When does the finite-range well 1 + r first bind in the d wave? Pointwise and averaged bounds

Take H = −∇² − g v(r) (ħ = 1, mass ½) in the continuum in three dimensions, with v(r) = 1 + r for r < 1 and v = 0 beyond. Bound states with ℓ = 2 appear at g = g₁, g₂, …. Write the radial function at zero energy as r²f, and bound g₁ by iterating from f₀ = 1. Compare the start 1 − 5r⁴/9, and the case of ℓ = 3.

Bounds are rounded outwards (lower ones down, upper ones up), and Temple's parameter ρ is rounded down. Errors and gaps come from the printed numbers.

Let h = Gf be the bounded solution of −h″ − 6h′/r = v f on r ≤ 1 with h′(1) = −5h(1), which joins on to the radial function 1/r³ outside. G has a positive kernel and eigenvalues 1/gⱼ, so g₁ lies between the extremes of f/Gf for any positive f (Collatz–Wielandt). Put fₙ₊₁ = Gfₙ.

v f₀ = 1 + r
f₁ = 1/6 − r²/14 − r³/24
f₀/f₁ has its minimum 1/(1/6) = 6 at r = 0, and has its maximum 1/(3/56) = 56/3 ≈ 18.667 at r = 1. Indeed f₀ − 6f₁ = r²(12 + 7r)/28 ≥ 0.
v f₁ = 1/6 + r/6 − r²/14 − 19r³/168 − r⁴/24
f₂ = 461/25200 − r²/84 − r³/144 + r⁴/504 + 19r⁵/8400 + r⁶/1584
f₁/f₂ has its minimum (1/6)/(461/25200) = 4200/461 ≈ 9.1106 at r = 0, and has its maximum (3/56)/(599/138600) = 7425/599 ≈ 12.396 at r = 1. Indeed f₁ − (4200/461)f₂ = r²(31548 + 18403r − 15400r² − 17556r³ − 4900r⁴)/851928 ≥ 0.
v f₂ = 461/25200 + 461r/25200 − r²/84 − 19r³/1008 − 5r⁴/1008 + 107r⁵/25200 + 401r⁶/138600 + r⁷/1584
f₃ = 121691/69854400 − 461r²/352800 − 461r³/604800 + r⁴/3024 + 19r⁵/50400 + 5r⁶/66528 − 107r⁷/2116800 − 401r⁸/14414400 − r⁹/199584
f₂/f₃ has its minimum (461/25200)/(121691/69854400) = 1277892/121691 ≈ 10.501 at r = 0, and has its maximum (599/138600)/(225569/605404800) = 2616432/225569 ≈ 11.599 at r = 1. Then f₄ is found in the same way, but not written out.

G is symmetric, so aᵢ₊ⱼ = ∫₀¹ r⁶ v fᵢ fⱼ dr depends only on i + j, and each aₖ/aₖ₊₁ is a Rayleigh quotient above g₁.
a₀ = 1/7 + 1/8 = 15/56 ≈ 0.2678571
a₁ = 1/42 + 1/48 − 1/126 − 19/1680 − 1/264 = 599/27720 ≈ 0.02160895, a₀/a₁ = 7425/599 ≈ 12.39566
a₂ = 225569/121080960 ≈ 0.001862960, a₁/a₂ = 2616432/225569 ≈ 11.59925
a₃ ≈ 0.00016325248, a₂/a₃ ≈ 11.41153
a₄ ≈ 0.000014371193, a₃/a₄ ≈ 11.35970

Temple's inequality needs a number ρ ≤ g₂. Here Tr G = ∫₀¹ r v dr/5 = 1/6 ≈ 0.16667, so g₁ ≤ a₁/a₂ ≤ 11.6 gives g₂ ≥ 1/(1/6 − 1/11.6) ≥ 12.4. Likewise Tr G² = 37/4200 ≈ 0.0088095 gives g₂ ≥ 26.9. With ρ = 26.9, g₁ ≥ (ρaₖ₊₁ − aₖ)/(ρaₖ₊₂ − aₖ₊₁) if the numerator is positive, and k = 0 gives about 0.313424/0.0285047. The row for fₙ gives the extremes of fₙ₋₁/fₙ, and then Temple's lower and Rayleigh's upper bound from the unrounded moments up to a₂ₙ, each pair with its relative gap.

iterate | least ratio | greatest | gap/g₁ | Temple | Rayleigh | gap/g₁
f₁ | 6.0 | 18.7 | 112% | 10.99 | 11.60 | 5.4%
f₂ | 9.1 | 12.4 | 29% | 11.321 | 11.360 | 0.34%
f₃ | 10.50 | 11.60 | 9.7% | 11.3366 | 11.3400 | 0.030%
f₄ | 11.04 | 11.412 | 3.3% | 11.33782 | 11.33814 | 0.0028%

A validated node count gives 11.337949 < g₁ < 11.337950, and g₂ ≈ 36.89. Measured from the middle of that interval, the last step divided the least ratio's error by 2.8 and Rayleigh's by 11. Knowing g₂ ≥ 36.8 would raise Temple's bound at f₂ to 11.3365, and cut its error from 0.15% to 0.013%.

Starting instead from f₀ = 1 − 5r⁴/9:
v f₀ = 1 + r − 5r⁴/9 − 5r⁵/9
f₁ = 25/189 − r²/14 − r³/24 + 5r⁶/594 + 5r⁷/756
f₀/f₁ has its minimum 1/(25/189) = 189/25 = 7.56 at r = 0, and has its maximum (4/9)/(569/16632) = 7392/569 ≈ 12.991 at r = 1. Indeed f₀ − (189/25)f₁ = r²(10692 + 6237r − 11000r² − 1260r⁴ − 990r⁵)/19800 ≥ 0.
v f₁ = 25/189 + 25r/189 − r²/14 − 19r³/168 − r⁴/24 + 5r⁶/594 + 125r⁷/8316 + 5r⁸/756
f₂ = 49541/3742200 − 25r²/2646 − 25r³/4536 + r⁴/504 + 19r⁵/8400 + r⁶/1584 − 5r⁸/61776 − 125r⁹/1047816 − r¹⁰/22680
f₁/f₂ has its minimum (25/189)/(49541/3742200) = 495000/49541 ≈ 9.9917 at r = 0, and has its maximum (569/16632)/(661057/227026800) = 7766850/661057 ≈ 11.749 at r = 1.
a₀ = 1/7 + 1/8 − 10/99 − 5/54 + 5/243 + 25/1296 = 34165/299376 ≈ 0.1141207
a₁ ≈ 0.009905822, a₀/a₁ ≈ 11.52057
a₂ ≈ 0.0008695415, a₁/a₂ ≈ 11.39201
So a₁/a₂ gives g₁ ≤ 11.393, an error of 0.49% instead of 2.3%, and f₁/f₂ lies between 9.9 and 11.75, a gap of 16% instead of 29%.

For ℓ = 3, the radial function is r³f, −h″ − 8h′/r = v f with h′(1) = −7h(1), and aᵢ₊ⱼ = ∫₀¹ r⁸ v fᵢ fⱼ dr. From f₀ = 1:
v f₀ = 1 + r
f₁ = 5/42 − r²/18 − r³/30
f₀/f₁ has its minimum 1/(5/42) = 42/5 = 8.4 at r = 0, and has its maximum 1/(19/630) = 630/19 ≈ 33.158 at r = 1. Indeed f₀ − (42/5)f₁ = 7r²(5 + 3r)/75 ≥ 0.
v f₁ = 5/42 + 5r/42 − r²/18 − 4r³/45 − r⁴/30
f₂ = 781/88200 − 5r²/756 − r³/252 + r⁴/792 + r⁵/675 + r⁶/2340
f₁/f₂ has its minimum (5/42)/(781/88200) = 10500/781 ≈ 13.444 at r = 0, and has its maximum (19/630)/(1093/756756) = 114114/5465 ≈ 20.881 at r = 1. Indeed f₁ − (10500/781)f₂ = 7r²(47905 + 28743r − 24375r² − 28600r³ − 8250r⁴)/10051470 ≥ 0.
a₀ = 1/9 + 1/10 = 19/90 ≈ 0.2111111
a₁ = 5/378 + 1/84 − 1/198 − 1/135 − 1/390 = 1093/108108 ≈ 0.01011026, a₀/a₁ = 114114/5465 ≈ 20.88088
a₂ ≈ 0.0005281251, a₁/a₂ = 45906000/2397971 ≈ 19.14368
a₃ ≈ 0.00002827981, a₂/a₃ ≈ 18.67499
a₄ ≈ 1.526625×10⁻⁶, a₃/a₄ ≈ 18.52440
Tr G² = 13/3675 ≈ 0.0035374 and g₁ ≤ a₁/a₂ ≤ 19.15 allow ρ = 35.1. Temple's quotient at f₂ is about 0.000464496/0.0000253047, so the moments give 18.356 ≤ g₁ ≤ 18.525, while f₁/f₂ lies between 13.4 and 20.9. These gaps are 0.92% and 41% of the node count's g₁ ≈ 18.44.